O(3) quantum rotors on the maple-leaf lattice

Each site of the infinite maple-leaf lattice (the 3.3.3.3.6 tiling, whose bonds form disjoint hexagons, disjoint triangles and dimers) has a unit vector n with 3 components, whose squared angular momentum L² has levels l(l + 1). A site has 2 hexagon bonds, 2 triangle bonds and 1 dimer bond.
H = ½ Σ L_i² − 0.1 Σ_hexagon n_i·n_j − 0.3 Σ_triangle n_i·n_j − 0.05 Σ_dimer n_i·n_j.
Bound the ground-state energy per site, e.

Bounds are rounded outwards (lower ones down, upper ones up). Gaps come from the printed bounds.

Write the coupling as −0.425n·γn, where the matrix γ has 2/17 on hexagon bonds, 6/17 on triangle bonds and 1/17 on dimer bonds. Then −1 ≤ γ ≤ 1, and dropping L² gives e ≥ −0.425. Next give each bond the share |γ_ij| of its ends' kinetic energy. Its ground state is rotation invariant, and there it is |γ_ij| times the pendulum L² − 0.85 cos θ, with cos θ = n_i·n_j, which is tridiagonal on the zonal harmonics C_l, since cos θ C_l = ((l + 1)C_(l+1) + l C_(l−1))/(2l + 1). Its off-diagonal entries are negative, so putting any positive numbers in place of the C_l bounds it by the least ratio of a row's value to its C_l. Successive ratios C_l/C_(l−1) = 0.136, 0.0558, 0.0314, 1, 1, … give at least −0.1157. The shares add up to ½ per site, so e ≥ −0.058.

Completing a square gives L_i² ≥ div F_i − F_i² for any tangent field F_i. For a matrix B = b(γ), let F_i be the part of (Bn)_i tangent to the sphere, and s = n_i·(Bn)_i. Then L_i² ≥ 2(B_ii − s) + s² − (Bn)_i², and s² − 2s ≥ −1. What is left of H is a quadratic form in unit vectors, which its extreme eigenvalue bounds, so
e ≥ tr b − 1/2 − ½ max(b² + 0.85γ),
with the trace taken per site and the maximum over −1 ≤ γ ≤ 1. Closed walks, with steps u = 2/17, v = 6/17 and w = 1/17, give tr γ² = 2u² + 2v² + w² = 81/289, tr γ³ = 6uvw + 2v³ = 504/4913, tr γ⁴ = 6u⁴ + 20u²v² + 8u²w² + 8uv²w + 6v⁴ + 8v²w² + w⁴ ≈ 0.139 and tr γ⁵ = 50u³vw + 30u²v³ + 10u²vw² + 50uv³w + 20uvw³ + 10v⁵ + 10v³w² ≈ 0.0918, while tr γ = 0.
b = 1.127 − 0.377γ has tr b = 1.127 and b² + 0.85γ = 1.270129 + 0.000242γ + 0.142129γ² ≤ 1.4125, so e ≥ −0.080.
b = 1.107 − 0.401γ − 0.088γ² has tr b ≈ 1.08234 and b² + 0.85γ = 1.225449 − 0.037814γ − 0.034031γ² + 0.070576γ³ + 0.007744γ⁴ ≤ 1.232, so e ≥ −0.034.
b = 1.101 − 0.389γ − 0.082γ² − 0.028γ³ has tr b ≈ 1.07514 and b² + 0.85γ = 1.212201 − 0.006578γ − 0.029243γ² + 0.00214γ³ + 0.028508γ⁴ + 0.004592γ⁵ + 0.000784γ⁶ ≤ 1.2126, so e ≥ −0.032.
The spherical model's b = √(1.181 − 0.85γ) has tr b ≥ 1.0617 by Gauss quadrature, so e ≥ −0.029.

From above, independent rotors with |ψ|² = exp(κ cos θ) have ⟨cos θ⟩ = m(κ) = coth κ − 1/κ and energy ¼κm − 0.425m². No κ that was tried goes below 0. Let h = 0.85γn. The Jastrow state |ψ|² = exp(½β Σ n·h) has, by parts, the energy (¼β − ½)⟨n·h⟩. Take β = 0.97. Given the neighbours, n·h has the mean |h|m(β|h|). As m(x)/x falls, |h| ≤ 0.85, and ⟨h²⟩ ≥ 0.2025 by Griffiths' inequality, ⟨n·h⟩ ≥ (81/340)m(0.8245) ≥ 0.06268, and e ≤ −0.016.

The table collects the lower bounds, by the degree of b. Gaps to −0.016 are relative to the best trial state's |e|, 0.016.
method | e ≥ | gap | seconds
single bonds | −0.058 | 263% | –
degree 1 | −0.080 | 400% | 0.006
degree 2 | −0.034 | 113% | 0.008
degree 3 | −0.032 | 100% | 0.02
degree 5 | −0.029 | 81% | 0.01
degree 8 | −0.029 | 81% | 0.03
square root | −0.029 | 81% | 0.2
So −0.029 ≤ e ≤ −0.016. Second-order perturbation theory gives −(0.01 + 0.09 + 1/2 × 0.0025)/6 ≈ −0.017, which isn't excluded. Spin waves give −0.425 + 0.869 ≈ 0.44, above a trial state.

With the coupling scaled, and the better lower bound's gap relative to the size of the upper bound:
factor | e ≥ (bonds) | e ≥ (square root) | e ≤ | state | gap
1/8 | −0.000941 | −0.000404 | −0.000263 | Jastrow | 54%
1/4 | −0.00377 | −0.00165 | −0.00105 | Jastrow | 57%
1/2 | −0.01492 | −0.00681 | −0.00416 | Jastrow | 64%
2 | −0.210 | −0.121 | −0.058 | Jastrow | 109%
4 | −0.667 | −0.463 | −0.263 | product | 76%
16 | −4.46 | −3.83 | −3.49 | product | 9.7%